Nine quantum particles joined as two 4-cliques linked through 1 particle: bounds from springs

Nine distinguishable particles of mass 1 move in the two-dimensional continuum at zero total momentum. They are bonded along 12, 13, 14, 23, 24, 34, 49, 56, 57, 58, 59, 67, 68, 78, and H = Σpᵢ²/2mᵢ + Σ_bonds v(r), with ħ = 1. Bound the ground-state energy E for v = −1/√r and v = r.

Bounds are rounded outwards (lower ones down, upper ones up), and the constants in their formulas in the safe direction; error margins can move even an exact value by one in its last digit. Percentages come from the printed numbers.

If the kinetic energy is at least Σap², with each p conjugate to its bond, then E is at least the sum of the lowest levels e(a) of ap² + v. The naive split divides each particle's 1/2m equally among its bonds. Any springs kr²/2 on the bonds give a split that wastes nothing: if their ground state has ⟨r²⟩ = D on a bond, then a = kD²/2 and p = Σₗ⟨rₗ·r⟩pₗ/⟨r²⟩ (optimized Hall–Post). In the tables D, a and e are rounded down in turn, and sums count each bond of a row. For k = 1 the normal modes' z = ω² solve (z − 4)⁴(z² − 5z + 1)(z² − 7z + 9) = 0, and are 0.209, 1.70, 4, 4, 4, 4, 4.79, 5.30, so Σω = ΣD ≈ 14.25.
bonds | naive a | D | a
12, 13, 23, 67, 68, 78 | 1/6 + 1/6 = 1/3 | 0.999999 | 0.499999
14, 24, 34, 56, 57, 58 | 1/6 + 1/8 = 7/24 | 0.971878 | 0.472273
49, 59 | 1/8 + 1/4 = 3/8 | 1.210014 | 0.732066

For v = −1/√r, scaling gives e(a) ≥ −0.645655/a^(1/3). The best springs obey k ∝ 1/D^(5/4), solved by iteration (0.1 s) and rounded.
bond | naive e | e at k = 1 | tuned k | D | a | e
12 (×6) | −0.932 | −0.81348 | 0.97 | 1.0114 | 0.4961 | −0.81561
14 (×6) | −0.974 | −0.82910 | 1 | 0.9853 | 0.4854 | −0.82155
49 (×2) | −0.896 | −0.71640 | 0.55 | 1.5864 | 0.6920 | −0.72996
Summing over bonds gives E ≥ −13.228 (naive), −11.28828 (k = 1) and −11.28288 (tuned k). Parabolas α + 0.165 kr²/2 that touch v lie above it, so envelope theory gives Σα + Σω ≤ −13.757 + 13.544 × √0.165, and E ≤ −8.255. A Gaussian with variances sD has ⟨H⟩ ≤ 3.3860/s − 14.207/s^(1/4), so E ≤ −10.826 at s = 0.938. Write it as exp(−ρ²/4s). Any function of this hyperradius ρ sees at most −0.84650∇² − 27.846/√ρ in 16 dimensions, the operator that reproduces those terms, so E ≤ −10.892.
Thus −11.28288 ≤ E ≤ −10.892. Relative to the best upper bound, the three splits fall short by 21%, 3.6% and 3.6%, and the envelope misses by 24%. Tuning the springs closes 1% of the gap left at k = 1.

For v = r, scaling gives e(a) ≥ 1.73721 a^(1/3). The best springs obey k ∝ 1/√D, solved by iteration (0.1 s) and rounded.
bond | naive e | e at k = 1 | tuned k | D | a | e
12 (×6) | 1.204 | 1.37882 | 0.99 | 1.003771 | 0.498740 | 1.37766
14 (×6) | 1.152 | 1.35285 | 1 | 0.975668 | 0.475964 | 1.35636
49 (×2) | 1.252 | 1.56567 | 0.87 | 1.288839 | 0.722581 | 1.55888
Summing over bonds gives E ≥ 16.640 (naive), 19.52136 (k = 1) and 19.52188 (tuned k). Parabolas α + 1.01 kr²/2 that touch v lie above it, so envelope theory gives Σα + Σω ≤ 7.109 + 14.059 × √1.01, and E ≤ 21.239. A Gaussian with variances sD has ⟨H⟩ ≤ 3.5148/s + 17.808 √s, so E ≤ 19.595 at s = 0.538. Functions of its hyperradius see at most −0.87870∇² + 4.5221 ρ in 16 dimensions, so E ≤ 19.582.
Thus 19.52188 ≤ E ≤ 19.582. Relative to the best upper bound, the three splits fall short by 15%, 0.31% and 0.31%, and the envelope misses by 8.5%. Tuning the springs closes under 1% of the gap left at k = 1.